The ground state's angular momentum in a quantum ring in a non-uniform field

The Hamiltonian H = (−i∇ − A)² − 16r² acts on the continuum ring 2/3 < r < 1, with ψ = 0 at r = 2/3 and ψ = 0 at r = 1. The field is B = 6 − 16r², in the hole too, so A_φ = 3r − 4r³. Which angular factor e^(imφ) has the lowest level E, and what is E?

Bounds are rounded outwards (lower ones down, upper ones up). Gaps come from the printed numbers.

The enclosed flux is Φ = 3r² − 4r⁴ quanta, and sector m has the potential (m − Φ)²/r² − 16r². Since −1 ≤ Φ ≤ 44/81, any m < −1 or m > 1 has a higher potential everywhere than the nearer of those two, and can't be lowest. Put r = 2/3 + (1/3)x and call the radial function f(x). For f > 0 obeying the boundary conditions, a sector's lowest level lies within the range of Hf/f (Barta). When its numerator and denominator are expanded in x^j(1 − x)^(n − j), with n the larger degree, Hf/f is a weighted mean of the ratios of their coefficients. Numerical solutions suggest separating the sectors at 78.

m = 0: Hf = [−(13122 + 6561x)f″ − 6561f′ − (9400 + 16916x + 9930x² + 247x³ − 2320x⁴ − 1128x⁵ − 224x⁶ − 16x⁷)f]/(1458 + 729x).
  f = x(1 − x)(36 + 27x − 25x² − 20x³ + 12x⁴), f′ = 36 − 18x − 156x² + 20x³ + 160x⁴ − 72x⁵,
  Hf/f = (3991860 + 5750712x − 2888684x² − 2500454x³ + 550621x⁴ + 105031x⁵ − 133700x⁶ − 70940x⁷ + 112x⁸ + 8656x⁹ + 2368x¹⁰ + 192x¹¹)/(52488 + 65610x − 16767x² − 47385x³ + 2916x⁴ + 8748x⁵).
The ratios are 3991860/52488 ≈ 76.05, 49661172/642978 ≈ 77.24, 274170736/3526173 ≈ 77.75, 888940330/11414682 ≈ 77.88, 1883953605/24214464 ≈ 77.80, 2743186050/35321508 ≈ 77.66, 2801478663/36130698 ≈ 77.54, 2006065116/25902828 ≈ 77.45, 985819167/12748752 ≈ 77.33, 315713862/4101354 ≈ 76.98, 58968081/776385 ≈ 75.95, 4815774/65610 ≈ 73.40, all below 78.

m = −1: Hf = [−(26244 + 26244x + 6561x²)f″ − (13122 + 6561x)f′ − (5111 + 46472x + 47954x² + 15608x³ − 3745x⁴ − 4576x⁵ − 1576x⁶ − 256x⁷ − 16x⁸)f]/(2916 + 2916x + 729x²).
  f = x(1 − x)(28 + 21x − 19x² − 13x³ + 7x⁴), f′ = 28 − 14x − 120x² + 24x³ + 100x⁴ − 42x⁵,
  Hf/f = (6522868 + 11424769x + 271665x² − 4929883x³ − 396795x⁴ + 801423x⁵ − 63705x⁶ − 204621x⁷ − 57393x⁸ + 7016x⁹ + 7400x¹⁰ + 1584x¹¹ + 112x¹²)/(81648 + 142884x + 26244x² − 78003x³ − 31347x⁴ + 10935x⁵ + 5103x⁶).
The ratios are 6522868/81648 ≈ 79.89, 89699185/1122660 ≈ 79.90, 556453412/6986736 ≈ 79.64, 2061180022/26005617 ≈ 79.26, 5081365728/64439226 ≈ 78.86, 8789036301/111918267 ≈ 78.53, 10942748784/139618080 ≈ 78.38, 9885671568/125967555 ≈ 78.48, 6433115904/81515322 ≈ 78.92, 2940893892/36864801 ≈ 79.78, 896022648/11048724 ≈ 81.10, 163132704/1968300 ≈ 82.88, 13384440/157464 ≈ 85.00, all above 78.

m = 1: Hf = [−(26244 + 26244x + 6561x²)f″ − (13122 + 6561x)f′ − (19367 + 39992x + 25598x² + 5240x³ − 5041x⁴ − 4576x⁵ − 1576x⁶ − 256x⁷ − 16x⁸)f]/(2916 + 2916x + 729x²).
  f = x(1 − x)(116 + 87x − 86x² − 61x³ + 44x⁴ − 4x⁵), f′ = 116 − 58x − 519x² + 100x³ + 525x⁴ − 288x⁵ + 28x⁶,
  Hf/f = (26516852 + 49378889x − 3162543x² − 23428090x³ − 1357376x⁴ + 2585277x⁵ − 499302x⁶ − 662397x⁷ − 147780x⁸ + 64420x⁹ + 34048x¹⁰ + 3984x¹¹ − 320x¹² − 64x¹³)/(338256 + 591948x + 87480x² − 365229x³ − 112266x⁴ + 72171x⁵ + 20412x⁶ − 2916x⁷).
The ratios are 26516852/338256 ≈ 78.39, 394097965/4989276 ≈ 78.99, 2657698581/33574824 ≈ 79.16, 10784610283/136406835 ≈ 79.06, 29413326619/373128444 ≈ 78.83, 56984023827/725410404 ≈ 78.55, 80727305508/1030867236 ≈ 78.31, 84702228363/1083855330 ≈ 78.15, 65829433698/842843556 ≈ 78.10, 37420415154/478614744 ≈ 78.18, 15112831203/192843828 ≈ 78.37, 4101232986/52192755 ≈ 78.58, 668821779/8503056 ≈ 78.66, 49325598/629856 ≈ 78.31, all above 78.

So the ground state has m = 0. Polynomials fitted to flatten Hf/f about the numerical energies, checked exactly, for it and for m = 1, which lies about 1.05 higher:
degree | E ≥ | E ≤ | m = 1 level ≥ | ≤ | E's gap/splitting | seconds
4 | 74 | 105 | 75 | 108 | 30 | 0.01
6 | 77.15 | 77.68 | 78.03 | 78.90 | 0.50 | 0.01
8 | 77.399 | 77.422 | 78.457 | 78.471 | 0.022 | 0.02
11 | 77.410331 | 77.410343 | 78.463814 | 78.463828 | 1.1e-5 | 0.04

The candidate sectors' lowest levels are about 79.273 (m = −1), 77.410 (m = 0) and 78.464 (m = 1). The commutator bound H ≥ −B − 16r² gives only −6.

The lowest sector as B is scaled:
factor | m | lower | upper
0.3 | 0 | 77.2939 | 77.2940
0.55 | 0 | 77.3211 | 77.3212
0.85 | 0 | 77.3748 | 77.3749
1 | 0 | 77.4103 | 77.4104
1.1 | 0 | 77.4371 | 77.4372